Driven Jaynes–Cummings model with a Stark term and a Kerr term: third level of a sector

A doublet (σz = ±1, σ₊ = σ₋† = |↑⟩⟨↓|) couples to an untruncated oscillator a. In units of a's quantum,
H = a†a + 0.5σz + 0.25σz a†a + 0.05a†²a² + 0.8(aσ₊ + a†σ₋) + 0.5(σ₊ + σ₋).
Enclose the third-lowest eigenvalue E among the states that H connects to |0,↓⟩ (no quanta).

Bounds are rounded outwards (lower ones down, upper ones up). Gaps come from the printed numbers.

aσ₊ annihilates |0,↓⟩, and σ₊ and a†σ₋ alternately generate |0,↓⟩, |0,↑⟩, |1,↓⟩, |1,↑⟩, |2,↓⟩, …. In this chain d(n) = ⟨n|H|n⟩ and β(n) = ⟨n−1|H|n⟩², counting sites from 0.
|j,↓⟩: d(2j) = j − 0.5 − 0.25j + 0.05j(j−1) = 0.05j² + 0.7j − 0.5, β(2j) = 0.64j.
|j,↑⟩: d(2j+1) = j + 0.5 + 0.25j + 0.05j(j−1) = 0.05j² + 1.2j + 0.5, β(2j+1) = 0.25.
Thus d = −0.5, 0.5, 0.25, 1.75, 1.1, 3.1, 2.05, 4.55, … and β = 0, 0.25, 0.64, 0.25, 1.28, 0.25, 1.92, 0.25, ….

For any weight q > 0, a link can lower the energy by at most qψ(n)² + (β/q)ψ(n−1)², by a completed square. So H ≥ diag R, with R(n) = d(n) − q(n) − β(n+1)/q(n+1) and q(0) = 0. For the tail, q(2j) = 0.5j and q(2j+1) = 1.25 give
R(2j) = 0.05j² + 0.7j − 0.5 − 0.5j − 0.2 = 0.05j² + 0.2j − 0.7,
R(2j+1) = 0.05j² + 1.2j + 0.5 − 1.25 − 1.28 = 0.05j² + 1.2j − 2.03.
Beyond site 8, R(n) ≥ R(10) = 1.55 ≥ x = 0.231, so there the pivots of H − x, eliminated inwards by p(n) = d(n) − x − β(n+1)/p(n+1), are at least q(n). From q(9) = 1.25, rounding down:
p(8): 2.869 − 0.25/1.25 → 2.669
p(7): 4.319 − 2.56/2.669 → 3.359
p(6): 1.819 − 0.25/3.359 → 1.744
p(5): 2.869 − 1.92/1.744 → 1.768
p(4): 0.869 − 0.25/1.768 → 0.727
p(3): 1.519 − 1.28/0.727 → −0.242
p(2): 0.019 + 0.25/0.242 → 1.052
p(1): 0.269 − 0.64/1.052 → −0.34
p(0): −0.731 + 0.25/0.34 → 0.004
With two negative pivots, Sylvester's law of inertia allows at most two levels below x, so E ≥ 0.231.

Cutting the chain after site 8 can only raise each level (Ritz). At x = 0.233, rounding up:
p(8): 2.867 → 2.867
p(7): 4.317 − 2.56/2.867 → 3.425
p(6): 1.817 − 0.25/3.425 → 1.745
p(5): 2.867 − 1.92/1.745 → 1.767
p(4): 0.867 − 0.25/1.767 → 0.726
p(3): 1.517 − 1.28/0.726 → −0.246
p(2): 0.017 + 0.25/0.246 → 1.034
p(1): 0.267 − 0.64/1.034 → −0.351
p(0): −0.733 + 0.25/0.351 → −0.02
Three are negative, so E < 0.233.

Likewise, with more digits and enough sites to converge, for levels 1 to 4:
level | uncoupled | lower | upper
1 | −0.5 | −0.8566 | −0.8565
2 | 0.25 | −0.2986 | −0.2985
3 | 0.5 | 0.2316 | 0.2317
4 | 1.1 | 1.0419 | 1.0420
Levels 2 and 3 stay at least 0.530 apart.

Levels 2 to 4 have the mean spacing D ≈ 0.670. Each row is a separate certificate, whose pivots keep more digits than the worked ones.
last site kept | lower (pivots) | upper (chain cut there) | gap/D | time
2 | −0.78 (tail) | 1.27 | 3.1 | 3 ms
3 | −0.10 (tail) | 1.15 | 1.9 | 3 ms
5 | 0.223 | 0.262 | 0.058 | 3 ms
6 | 0.2278 | 0.2336 | 0.0087 | 3 ms
8 | 0.231646 | 0.231686 | 6.0e-5 | 3 ms
10 | 0.231676169 | 0.231676246 | 1.1e-7 | 3 ms
(tail): set by the least R further out.

The uncertified eigenvector's largest weights are 53.0% on |2,↓⟩, 21.9% on |1,↑⟩ and 8.9% on |0,↑⟩, with ⟨a†a⟩ ≈ 1.50 and ⟨σz⟩ ≈ −0.299.